A spin glass with unequal bonds on the square lattice, repeating every 16 sites

The infinite square lattice consists of the integer points (x, y), with metric R² = x² + y². Spins σ = ±1 have H = −Σ J σσ′, with bonds on the pairs at R² = 1. The couplings have periods (4,0) and (0,4). Counting x from 0 along each row, the rows y = 0 to 3 of a cell are abcd, efgh, ijkl, mnop. Two letters name a bond, which may cross into the next cell. Unless listed, J = 1.

Sample 1: J = −1 on ad, ae, hl, ij, il, lp; J = −2 on ab, jk; J = 2 on am, bc, bf, ei, no, op; J = −3 on cg; J = 3 on bn, ef, gh, im, kl, ko.
Sample 2: J = −1 on cd, cg, fg, hl, ij, il, jn, lp, mn, mp; J = −2 on ab; J = 2 on ad, ae, bc, bf, ko; J = −3 on op; J = 3 on ef, eh, gk, jk.
Sample 3: J = −1 on fg, hl, il, lp, mn; J = 2 on mp; J = −3 on co, dh, ei, op; J = 3 on am, cg, eh.
Sample 4: J = −1 on ad, bc, cg, dp, ef, hl, jn; J = −2 on no; J = 2 on bn, co, eh, fj, gh; J = −3 on dh, ei, ko; J = 3 on gk, ij, op.

Bound each sample's ground-state energy per cell, E₀, over all configurations of the infinite lattice.

Per cell, E = −S + 2W, where S is the sum of the strengths |J|, and W is that sum over the broken (positive) terms. A loop with a negative product of J is frustrated: it must break a bond. If such loops are weighted so that those through each term add to at most its strength, their total weight is at most W. Those tried here repeat no letter, and loops must close in the infinite lattice.

Sample 1 has S = 54. Its shortest candidates have 4 terms (abnm, adpm, bcgf, cdhg, efji, fgkj, ghlk, ijnm, jkon, klpo), and the best weights give W ≥ 8. Breaking ad, cd, fg, fj, hl, jn, lp, mn in every cell would pay for these, but gives aehdpm no break. Allowing up to 6, 8 terms (26, 78 candidates) gives 17/2, 9.
The certificate puts weight 1 on abnm, bcgf, cdhg, jkon, klpo; 1/2 on adpm, efji, ghlk, ehgkli, ilkopm, abcokjim, adpocghe, bcghlkjf. So E₀ ≥ −54 + 2·9 = −36.
Setting σ = +1 only on a, k, l, n, o, p, and reversing all spins with each step of (0,4), breaks cg, gk, ij, jn, lp, mn, mp, so W = 9 and E₀ = −36. The shortest loops proved 89% of W. A ground state can break terms with spare strength only at zero density, and here these are ab, ae, bf, bn, ef, ei, im, no.

Sample 2 has S = 48. Its shortest candidates have 4 terms (abfe, adpm, efji, fgkj, ghlk, ijnm, ilpm, jkon), and the best weights give W ≥ 6. Breaking ab, fj, gh, jn, mp in every cell would pay for these, but gives aefbnm no break. Allowing up to 6 terms (24 candidates) gives 7.
The certificate puts weight 1 on abfe; 1/2 on adpm, efji, fgkj, ijnm, ilpm, jkon, aefbnm, abfehd, abcgfe, cdhlkg, ehgkli, ghlpok. So E₀ ≥ −48 + 2·7 = −34.
Setting σ = −1 only on a, d, e, f, h, i, m, p breaks bf, cg, fj, gh, jn, mp, so W = 7 and E₀ = −34. The shortest loops proved 86% of W. Strength is spare on ad, bc, bn, cd, co, dp, eh, gk, jk, ko, no, op.

Sample 3 has S = 47. Its shortest candidates have 4 terms (abnm, adhe, bcgf, bcon, cdhg, efji, ehli, fgkj, ghlk, ijnm), and the best weights give W ≥ 6. Breaking ad, bc, cd, fj, hl, mn in every cell would pay for these, but gives aehdpm no break. Allowing up to 6 terms (24 candidates) gives 7.
The certificate puts weight 1 on bcon, cdhg, ehli, fgkj, ijnm, aehdpm, abfehd. So E₀ ≥ −47 + 2·7 = −33.
Setting σ = +1 only on a, c, d, g, i, m, p breaks ab, ae, bc, gh, gk, hl, ij, so W = 7 and E₀ = −33. The shortest loops proved 86% of W. Strength is spare on am, cg, co, ei, kl, ko, lp, mp, op.

Sample 4 has S = 50. Its shortest candidates have 4 terms (abfe, cdpo, ghlk, ijnm, jkon, klpo), and the best weights give W ≥ 4. Breaking ab, cd, jn, kl in every cell would pay for these, but gives aefbnm no break. Allowing up to 6 terms (22 candidates) gives 5.
The certificate puts weight 1 on abfe, ijnm, klpo, adcopm, cghdpo. So E₀ ≥ −50 + 2·5 = −40.
Setting σ = −1 only on a, c, d, e, l, o, p, and reversing all spins with each step of (4,0), breaks ab, am, dp, jn, kl, so W = 5 and E₀ = −40. The shortest loops proved 80% of W. Strength is spare on bc, bn, dh, eh, ei, fg, fj, gh, gk, hl, ij, il, jk, ko, no.

All this took 0.2 s, with the cell's loops already listed.